The anatomy of a DQG certificate for singlet VN, (10e, 10o)

The bond length is set to 1.53 Å. H is the Coulomb Hamiltonian of 10 electrons in the 10 natural orbitals of a ¹A₁ CASSCF/cc-pVDZ solution, with 10 inner orbitals (6 a₁, 2 b₁, 2 b₂) kept full. This finite model is defined by its integrals in double precision, and its lower bounds say nothing about the continuum.

Orbitals (C2v labels; main atomic weights; outer means beyond the valence shells):
1 (a₁): N 2sσ
2 (a₁): σ; N 2p 54%, V 3d 43%
3 (b₁), 4 (b₂): π; N 2p 61%, V 3d 38%
5 (a₁): V 4sσ
6 (a₁): V 3dδ
7 (b₁), 8 (b₂): π*; V 3d 58%, N 2p 39%
9 (a₁): σ*; V 3d 46%, N 2p 42%
10 (a₂): outer N dδ

The determinant Φ with occupations |2222020000⟩ lies at −996.9986 hartree. E is H's lowest singlet eigenvalue, in millihartree (mEh) from there, and −E will be called the correlation energy. Which spin and symmetry blocks of the D, Q and G conditions carry the lower bound, and which squares hold its slack?

Energy bounds are rounded outwards (lower ones down, upper ones up). The gaps and percentages that follow come from the printed numbers, except the channels' shares in Φ and Ψ, which are rounded to add up to 100%.

⟨H⟩ is linear in the one- and two-electron density matrices (the moments), so its minimum under conditions that every state obeys is a lower bound, here certified in interval arithmetic. The minimizing moments are called the optimum. With annihilators a, occupations n = a†a and their total N, ⟨B†B⟩ ≥ 0 for any linear combination B of monomials aa (D), a†a† (Q) or a†a (G). For aaa (T1) or a†aa (T2), the three-electron terms cancel in ⟨B†B + BB†⟩ ≥ 0. T2′ is ⟨B†B + CC†⟩ ≥ 0, where C is of type a†aa and B adds single annihilators to it. The moments are spin-invariant, and obey the sum rules ⟨X(N − 10)⟩ = ⟨XS_z⟩ = 0 for X = 1 or a†a. So the 10 electrons form 15 singlet and 30 triplet pairs, as do the 10 holes. The singlet operators are P(p,q) = (a_p↑a_q↓ + a_q↑a_p↓)/√2, P(p,p) = a_p↑a_p↓ and C(p,q) = (a†_p↑a_q↑ + a†_p↓a_q↓)/√2, and the triplets are represented by R(p,q) = a_p↑a_q↑ and M(p,q) = a†_p↑a_q↓. Each condition thus splits into a singlet and a triplet channel, which are matrices with a row for each operator.

Full CI (4,984 ¹A₁ functions) gives a state Ψ with the leading weights |2222110000⟩ 0.858, |2121110110⟩ 0.021, |2112111010⟩ 0.021, |2211111100⟩ 0.021, |2220110200⟩ 0.015, |2202112000⟩ 0.015 and occupations 1.992, 1.906, 1.902, 1.902, 1.002, 1.000, 0.099, 0.099, 0.094, 0.004. Φ has little weight in it, so the correlation energy here includes a change of configuration. Ψ proves E ≤ −405.76 and is numerically exact, so a lower bound's gap to that is its own slack. DQG gives E ≥ −441.2 in 1.3 s, a gap of 35.44 mEh, or 8.7% of the correlation energy.

The multipliers found write H − L = Σ w B†B, with L the bound and w ≥ 0 in mEh, up to the sum rules and the spin average. So in Φ the squares add up to −L = 441.2 mEh. These are the largest, with the leading terms of each normalized B (all such details are uncertified).
block | terms of B that annihilate Φ | its other terms | w | ⟨B†B⟩ in Φ | product
G singlet A₁ | 0.49 C(2,9) − 0.42 C(3,7) − 0.42 C(4,8) + … | 0.34 C(6,6) − 0.20 C(7,3) − 0.20 C(8,4) + 0.20 C(9,2) − 0.11 C(1,1) + … | 1664 | 0.14 | 233
G singlet A₁ | 0.76 C(5,5) + 0.35 C(1,9) − 0.29 C(9,9) + … | −0.21 C(2,2) − 0.11 C(1,1) + … | 328 | 0.26 | 85.3
G singlet A₁ | 0.60 C(1,2) + 0.28 C(9,9) + 0.24 C(5,5) + … | −0.41 C(6,6) + 0.32 C(2,2) − 0.11 C(3,3) − 0.11 C(4,4) + … | 113 | 0.19 | 21.5
D singlet A₁ | 0.56 P(9,9) + 0.42 P(7,7) + 0.42 P(8,8) + … | 0.43 P(6,6) + 0.11 P(2,2) + 0.09 P(3,3) + 0.09 P(4,4) + … | 88.6 | 0.21 | 18.6
That is 81% of the sum.

In Ψ they add up to the gap, and the bound would be exact if every B annihilated Ψ. These are the largest there.
block | terms of B that annihilate Φ | its other terms | w | ⟨B†B⟩ in Ψ | product
G singlet A₁ | 0.49 C(2,9) − 0.42 C(3,7) − 0.42 C(4,8) + … | 0.34 C(6,6) − 0.20 C(7,3) − 0.20 C(8,4) + 0.20 C(9,2) − 0.11 C(1,1) + … | 1664 | 0.0033 | 5.49
G singlet B₁ | 0.72 C(4,10) − 0.46 C(1,7) + 0.38 C(8,10) + … | −0.06 C(7,1) + 0.06 C(10,4) + 0.02 C(9,3) + 0.01 C(7,2) + … | 674 | 0.0022 | 1.48
G singlet B₂ | 0.72 C(3,10) − 0.46 C(1,8) + 0.38 C(7,10) + … | −0.06 C(8,1) + 0.06 C(10,3) + 0.02 C(9,4) + 0.01 C(8,2) + … | 674 | 0.0022 | 1.48
G singlet A₁ | 0.47 C(6,9) + 0.35 C(3,7) − 0.35 C(4,8) + … | −0.29 C(3,3) + 0.29 C(4,4) + 0.08 C(9,6) + … | 95.6 | 0.014 | 1.34
That is 28% of the sum.

Each channel's share of those two sums, over all its squares before rounding, and the bound without it:
channel | rows | in Φ | in Ψ | E ≥ without it | factor on the gap
D singlet | 55 | 8% | 11% | −450.8 | ×1.27
D triplet | 45 | < 1% | 5% | −441.7 | ×1.01
Q singlet | 55 | 4% | 9% | −457.7 | ×1.47
Q triplet | 45 | < 1% | 1% | −441.3 | ×1.00
G singlet | 100 | 83% | 56% | −2514 | ×59.5
G triplet | 100 | 5% | 18% | −454.2 | ×1.37

Without the G singlet, the optimum violates G, for example on orbitals 2 [σ], 3 [π], 7 [π*] and 9 [σ*]. Take B₁ = a†₇↑a₃↑, B₂ = a†₂↑a₉↑ and B₃ = a†₂↓a₉↓.
rounded mean of | Ψ | optimum
B₁†B₁ = n₃↑(1−n₇↑) = n₃↑ − n₃↑n₇↑ | 0.946 | 0.548
B₂†B₂ = (1−n₂↑)n₉↑ = n₉↑ − n₂↑n₉↑ | 0.043 | 0.195
B₃†B₃ = (1−n₂↓)n₉↓ = n₉↓ − n₂↓n₉↓ | 0.043 | 0.195
B₁†B₂ = a†₃↑a₇↑a†₂↑a₉↑ = −a†₂↑a†₃↑a₉↑a₇↑ | 0.065 | 0.375
B₁†B₃ = a†₃↑a₇↑a†₂↓a₉↓ = −a†₂↓a†₃↑a₉↓a₇↑ | 0.089 | 0.389
B₂†B₃ = a†₉↑a₂↑a†₂↓a₉↓ = −a†₂↓a†₉↑a₉↓a₂↑ | 0.021 | −0.068
For B = B₁ − B₂ − B₃, the last column gives ⟨B†B⟩ = 0.548 + 0.195 + 0.195 − 2×0.375 − 2×0.389 − 2×0.068 = −0.726, against 0.766 in Ψ.

Without the Q singlet, the optimum violates Q, for example on orbitals 2 [σ] and 6 [V 3dδ]. Take B₁ = a†₂↑a†₂↓ and B₂ = a†₆↑a†₆↓.
rounded mean of | Ψ | optimum
B₁†B₁ = (1−n₂↑)(1−n₂↓) = 1 − n₂↑ − n₂↓ + n₂↑n₂↓ | 0.020 | 0.020
B₂†B₂ = (1−n₆↑)(1−n₆↓) = 1 − n₆↑ − n₆↓ + n₆↑n₆↓ | 0.000 | −0.003
B₁†B₂ = a₂↓a₂↑a†₆↑a†₆↓ = a†₆↑a†₆↓a₂↓a₂↑ | 0.000 | −0.070
The last column's −0.003 for B₂ is already impossible, and the cross term makes it worse. For B = B₁ + B₂, ⟨B†B⟩ = 0.020 − 0.003 − 2×0.070 = −0.123, against 0.020 in Ψ.

Without the G triplet, the optimum violates G, for example on orbitals 3 [π], 5 [V 4sσ], 6 [V 3dδ] and 7 [π*]. Take B₁ = a†₃↑a₇↓ and B₂ = a†₅↑a₆↓.
rounded mean of | Ψ | optimum
B₁†B₁ = (1−n₃↑)n₇↓ = n₇↓ − n₃↑n₇↓ | 0.024 | 0.039
B₂†B₂ = (1−n₅↑)n₆↓ = n₆↓ − n₅↑n₆↓ | 0.004 | 0.006
B₁†B₂ = a†₇↓a₃↑a†₅↑a₆↓ = −a†₅↑a†₇↓a₆↓a₃↑ | 0.000 | 0.026
In the last column the cross term's size exceeds the Cauchy–Schwarz limit √(0.039×0.006) = 0.015. For B = B₁ − 2B₂, ⟨B†B⟩ = 0.039 + 4×0.006 − 4×0.026 = −0.041, against 0.040 in Ψ.

Without the D singlet, the optimum violates D, for example on orbitals 6 [V 3dδ] and 8 [π*]. Take B₁ = a₈↓a₈↑ and B₂ = a₆↓a₆↑.
rounded mean of | Ψ | optimum
B₁†B₁ = n₈↑n₈↓ | 0.022 | 0.033
B₂†B₂ = n₆↑n₆↓ | 0.000 | 0.015
B₁†B₂ = a†₈↑a†₈↓a₆↓a₆↑ | 0.000 | −0.104
In the last column the cross term's size exceeds the Cauchy–Schwarz limit √(0.033×0.015) = 0.022. For B = B₁ + B₂, ⟨B†B⟩ = 0.033 + 0.015 − 2×0.104 = −0.160, against 0.022 in Ψ.

Dropping a single symmetry block of G gives these lower bounds, and factors on the gap.
symmetry | rows | singlet | triplet
A₁ | 34 | −2502 (×59.1) | −451.6 (×1.29)
A₂ | 18 | −447.2 (×1.17) | −442.9 (×1.05)
B₁ | 24 | −459.1 (×1.51) | −441.8 (×1.02)
B₂ | 24 | −459.1 (×1.51) | −441.8 (×1.02)

Adding three-index channels to DQG, one at a time:
added | rows | E ≥ | gap closed | seconds
T1 doublet | 330 | −428.1 | 37% | 2.6
T1 quartet | 120 | −438.4 | 7.9% | 1.5
T2′ doublet | 1010 | −409.73 | 89% | 15
T2′ quartet | 450 | −429.2 | 34% | 3.3
all four | 1910 | −409.73 | 89% | 22